Ground-state energy of a 6:1 mixture of vortices with Z = 1 and 13 in 2 dimensions

Classical vortices of the species P and Q, with charges Z = 1 and 13, fill a plane in the proportions 6:1. The pair energy is −Z_i Z_j ln r. A rigid background of charge density −1 neutralizes them, so a formula unit takes the area 19. Bound E₀, the infimum of the energy per formula unit P₆Q over all periodic arrangements, with any cell.

Bounds are rounded outwards (lower ones down, upper ones up). Gaps and other differences come from the printed bounds.

Spread each charge over a disc of radius a. That can only lower the repulsions, and the smeared system's field energy is nonnegative. Undoing the self-energy and the change in the background's attraction leaves (Z²/2)(ln a − 1/4) − πZa²/4 per particle (Onsager, Lieb and Narnhofer). With one radius for all, the best area is ΣZ²/ΣZ = 175/19, so a = 1.712 and E₀ ≥ −18.6 (bounds use the unrounded a). It's better to let each cover just the background that it neutralizes, which gives Z²(½ ln a − 3/8):
species | a | bound per particle | number
P | 0.56419 | −0.66119 | 6
Q | 2.0342 | −3.37073 | 1
The sum is E₀ ≥ −7.3379.

Neutral crystals can coexist as thick slabs, and their energies add. The table gives Ewald energies per particle. It has the pure crystals and the best compounds tried (overall or for this composition), whose free parameters are tuned within a range.
formula | structure type | if unmixed | change | value, at most
P | triangular | – | – | −0.660558
Q | triangular | – | – | −3.265312
P₂Q | centred honeycomb | −1.528809 | −0.0052 | −1.534008
P₂Q | double rows (b/a = 2) | −1.528809 | 0.012 | −1.516698
P₄Q | squares in squares | −1.181509 | −0.0054 | −1.186868
P₆Q | triangles in triangles | −1.032666 | −0.00063 | −1.033298
The lowest combination with the right composition is 2 P + P₄Q, with E ≤ −7.2554. Here P₄Q is p4mm with a = 4.123, Q at (0, 0), P at (0.322, 1/2). This state is 0.0825 above the better smearing bound. Overlaps account (from unrounded values) for 1.0% (P–P) and 10.5% (P–Q), and field energy for the rest.

More generally, replace each pair energy by a smooth h_ij(r) that is no larger. If the matrix of Fourier transforms ĥ_ij(k) is positive semidefinite, the sum of h over all pairs and self-pairs is a sum of squares over k, so keeping k = 0 alone gives E₀ ≥ [Σ n_i n_j ∫(h_ij − v_ij)/19 − Σ n_i h_ii(0)]/2, where n = 6, 1 and v_ij is the true pair energy. A semidefinite program takes h_ij as a Gaussian-smoothed pair energy plus a polynomial in r² times a Gaussian, and interval arithmetic verifies it. Its dual is the relaxed optimum, a set of neighbour shells (uncertified, and counted only above 0.02 neighbours) that no crystal need have. The uniform discs aren't among these functions, which is why a low degree can do worse. The table has the nearest shell of each kind of pair. Gaps are relative to ΣZ² = 175, the coupling of a formula unit.
method | P around P | Q around P | Q around Q | lower bound | gap | seconds (per Gaussian width)
one radius | – | – | – | −18.6 | 6.5% | –
own radii | – | – | – | −7.3379 | 0.047% | –
degree 3 | 7.25 at 1.13 | – | – | −7.822 | 0.32% | 0.4
degree 7 | 2.67 at 1.05 | 2.37 at 2.58 | 1.97 at 4.07 | −7.381 | 0.072% | 0.5
degree 15 | 3.28 at 1.07 | 1.71 at 2.52 | 2.36 at 3.98 | −7.3234 | 0.039% | 1.1
degree 25 | 3.37 at 1.07 | 1.66 at 2.52 | 2.46 at 3.97 | −7.3223 | 0.038% | 2.0
So −7.3223 ≤ E₀ ≤ −7.2554. For comparison, P has 6 P around P at 1.07; P₄Q has 2 P around P at 1.04, 2 Q around P at 2.45 and 4 Q around Q at 4.12.

Do the species mix? For one species with Z = 1 at density 1, the same method proves an energy ε of at least −0.6605588 per particle. By scaling, a fully separated state, whatever its crystals, has E ≥ Σ n Z²(ε + ¼ ln Z) ≥ −7.2287, and the pure crystals above give E ≤ −7.2286. The combination above is lower, so mixing saves between 0.0267 and 0.0937 per formula unit.